Two spins coupled to one boson mode

X and Z are Pauli matrices, a string is a product of them, and a annihilates a boson. Enclose the lowest eigenvalue E₀ of
  (a) H = −3X₁ − 4X₂ + 4a†a + (a + a†)(Z₁ + Z₂)
  (b) H = −4X₁ − 2X₂ + 4a†a + (a + a†)(Z₁ + Z₂)
  (c) H = −X₁ − 3X₂ + a†a + (a + a†)(2Z₁ + Z₂)

Bounds are rounded outwards (lower ones down, upper ones up). Percentages come from the rounded numbers as printed.

(a) A mode of frequency ω that couples to a spin operator Q has ωa†a + (a + a†)Q = ω(a + Q/ω)†(a + Q/ω) − Q²/ω. The first term is nonnegative, and is dropped. Here Q²/ω is
  (Z₁ + Z₂)²/4 = 1/2 + (1/2)Z₁Z₂, for a
so H ≥ −1/2 + K, with K = −3X₁ − 4X₂ − (1/2)Z₁Z₂. On any set of mutually anticommuting strings P, Σ⟨P⟩² ≤ 1, because the operator Σ⟨P⟩P has the mean Σ⟨P⟩² and squares to that same number. These inequalities can be added with weights. The weighted sets
  3 × {X₁, Z₁Z₂}
  4 × {X₂, Z₁Z₂}
add up to 3⟨X₁⟩² + 4⟨X₂⟩² + 7⟨Z₁Z₂⟩² ≤ 7. By Cauchy–Schwarz, with each squared coupling divided by its coefficient in that sum,
  ⟨K⟩² ≤ 7·(9/3 + 16/4 + (1/4)/7) = 197/4,
so E₀ ≥ −1/2 − √197/2 ≥ −7.5179.

For an upper bound, give the spins (⟨Z⟩, ⟨X⟩) = (0, 1), (0, 1), so that ⟨Q⟩ is 0 for a. A coherent state with a = −⟨Q⟩/ω adds −⟨Q⟩²/ω, and ⟨H⟩ = −3 − 4 = −7.

Hence −7.5179 ≤ E₀ ≤ −7, a gap of 7.4% of the trial energy's depth below the mean over all spin states with no bosons (at 0). Numerically (uncertified) E₀ ≈ −7.1950, so the lower bound has 62% of the slack.

(b) Here Q²/ω is
  (Z₁ + Z₂)²/4 = 1/2 + (1/2)Z₁Z₂, for a
so H ≥ −1/2 + K, with K = −4X₁ − 2X₂ − (1/2)Z₁Z₂. The weighted sets
  2 × {X₁, Z₁Z₂}
  1 × {X₂, Z₁Z₂}
add up to 2⟨X₁⟩² + ⟨X₂⟩² + 3⟨Z₁Z₂⟩² ≤ 3. By Cauchy–Schwarz,
  ⟨K⟩² ≤ 3·(16/2 + 4 + (1/4)/3) = 145/4,
so E₀ ≥ −1/2 − √145/2 ≥ −6.5208.

For an upper bound, give the spins (⟨Z⟩, ⟨X⟩) = (0, 1), (0, 1), so that ⟨Q⟩ is 0 for a. Then ⟨H⟩ = −4 − 2 = −6.

Hence −6.5208 ≤ E₀ ≤ −6, a gap of 8.7% of the trial energy's depth below the mean over all spin states with no bosons (at 0). Numerically E₀ ≈ −6.2237, so the lower bound has 57% of the slack.

(c) Here Q²/ω is
  (2Z₁ + Z₂)²/1 = 5 + 4Z₁Z₂, for a
so H ≥ −5 + K, with K = −X₁ − 3X₂ − 4Z₁Z₂. The weighted sets
  1 × {X₁, Z₁Z₂}
  3 × {X₂, Z₁Z₂}
add up to ⟨X₁⟩² + 3⟨X₂⟩² + 4⟨Z₁Z₂⟩² ≤ 4. By Cauchy–Schwarz,
  ⟨K⟩² ≤ 4·(1 + 9/3 + 16/4) = 32,
so E₀ ≥ −5 − 4√2 ≥ −10.6569.

For an upper bound, give the spins (⟨Z⟩, ⟨X⟩) = (1, 0), (0.8, 0.6), so that ⟨Q⟩ is 2.8 for a. Then ⟨H⟩ = −3·0.6 − 7.84 = −9.64.

Hence −10.6569 ≤ E₀ ≤ −9.64, a gap of 11% of the trial energy's depth below the mean over all spin states with no bosons (at 0). Numerically E₀ ≈ −9.7811, so the lower bound has 86% of the slack.